Bounds on the pair-binding energy of a 12-site piece of the triangular lattice in the attractive Hubbard model

The sites, with one orbital each, lie on a triangular grid:

   1   2   3
 4   5   6   7   8
   9          10
11  12

The 19 nearest-neighbour bonds are 1–2–3, 4–5–6–7–8, 11–12, 1–4, 1–5, 2–5, 2–6, 3–6, 3–7, 4–9, 5–9, 7–10, 8–10, 9–11 and 9–12. The Hamiltonian is H = −t Σ hᵢⱼ + U Σ nᵢ↑nᵢ↓, where hᵢⱼ = Σσ (c†ᵢσ cⱼσ + h.c.) hops along a bond. Here t = −1 and U = −4, so energies are in units of |t|.

E(N) is the lowest energy of this finite lattice model with N electrons and any spin. We bound Δ = E(14) + E(12) − 2E(13).

Bounds are rounded outwards (lower ones down, upper ones up). Differences and percentages come from the printed numbers.

The one-electron levels are −2.0891, −1.9087, −1.5908, −1 (three times), −0.4762, −0.0851, 1.1392, 1.8613, 2.5467 and 3.6027, so 13 free electrons leave an open shell, with one in the orbital at −0.4762. Site by site, the frontier orbital is (0.33, −0.10, 0.53, 0.41, −0.46, −0.35, 0.20, −0.14, −0.06, −0.14, 0.04, 0.04) at −0.4762.

energy | N = 12 | N = 13 | N = 14 | second difference
free electrons | −17.1772 | −17.6534 | −18.1296 | 0.0000
least interaction energy | −24 | −24 | −28 | −4
best determinant found (upper bounds) | −30.952 | −32.573 | −35.521 | −1.327
Lanczos vector (upper bounds) | −32.834 | −34.471 | −37.581 | −1.473

The Lanczos vectors have spins 0, 1/2 and 0. To prove Δ < 0, a lower bound on E(13) must exceed the mean of its neighbours' upper bounds, −35.2075. For each N we minimize ⟨H⟩ over moments for which ⟨A†B⟩ is a positive semidefinite matrix and ⟨A†(Σnᵢ − N)⟩ = 0, averaging over the four permutations of the sites that preserve H, and verify the dual solution in interval arithmetic. For N = 13 every multiplet has a member with total Sᶻ = ½, so that is fixed too. Rung 0 draws A and B from 1, cᵢσ, nᵢ, nᵢ↑nᵢ↓, cᵢ↑cᵢ↓ and the spins Sᵢ, and each later rung adds a family, all together with adjoints, spin-rotated images and i ↔ j.

rung | added | most moments | seconds | E(12) ≥ | E(13) ≥ | E(14) ≥ | Δ ≥ | Δ ≤
0 | – | 635 | 0.5 | −41.178 | −41.654 | −46.130 | −18.366 | 12.893
1 | nᵢ↓cᵢ↑ on the 12 sites | 913 | 0.9 | −34.433 | −36.154 | −38.839 | −4.330 | 1.893
2 | c†ⱼ↓cᵢ↑cᵢ↓ on the 19 bonds | 2785 | 11 | −34.017 | −35.787 | −38.650 | −3.725 | 1.159

No rung decides the sign of Δ, which the trial states put at −1.473. The last brackets on the three energies are 1.183, 1.316 and 1.069 wide, which makes that on Δ 4.884 wide, or 332% of the trial states' |Δ|.

Rung 2 gives these bounds when it is told less about the sector. With only the mean number fixed, it admits an equal mixture of 12 and 14 electrons, so no list of operators could prove Δ < 0.

rung 2 with | E(12) ≥ | E(13) ≥ | E(14) ≥ | Δ ≥ | Δ ≤
no condition on Sᶻ | −34.017 | −36.401 | −38.650 | −3.725 | 2.387
only ⟨Σnᵢ⟩ = N | −34.018 | −36.402 | −38.650 | −3.726 | 2.389

These are some of the last rung's uncertified moments, with the symmetry-averaged trial states' in brackets.

moment | N = 12 | N = 13 | N = 14
⟨n₁⟩ | 0.853 (0.662) | 0.970 (0.642) | 1.105 (0.987)
⟨n₂⟩ | 1.025 (1.066) | 1.079 (1.073) | 1.157 (1.094)
⟨n₃⟩ | 0.960 (0.717) | 1.050 (1.145) | 1.175 (1.225)
⟨n₄⟩ | 0.919 (0.771) | 1.002 (0.860) | 1.114 (0.974)
⟨n₅⟩ | 1.152 (1.111) | 1.219 (1.240) | 1.276 (1.352)
⟨n₆⟩ | 1.081 (0.972) | 1.157 (1.241) | 1.211 (1.223)
⟨n₇⟩ | 1.085 (1.198) | 1.105 (1.153) | 1.147 (1.256)
Σ⟨nᵢ↑nᵢ↓⟩ | 4.875 (4.683) | 5.105 (4.831) | 5.757 (5.562)

Around other electron numbers, rung 2 gives:

N | E(N) ≥ | E(N) ≤ | Δ ≥ | trial Δ | Δ ≤
9 | −25.940 | −24.504 | – | – | –
10 | −29.028 | −27.882 | −1.200 | 1.756 | 4.048
11 | −31.024 | −29.504 | −4.037 | −1.708 | 1.332
12 | −34.017 | −32.834 | −1.143 | 1.693 | 4.059
13 | −35.787 | −34.471 | −3.725 | −1.473 | 1.159
14 | −38.650 | −37.581 | −0.646 | 1.572 | 3.710
15 | −40.021 | −39.119 | −2.899 | −1.234 | 0.570
16 | −42.487 | −41.891 | 0.231 | 1.804 | 2.996
17 | −43.530 | −42.859 | – | – | –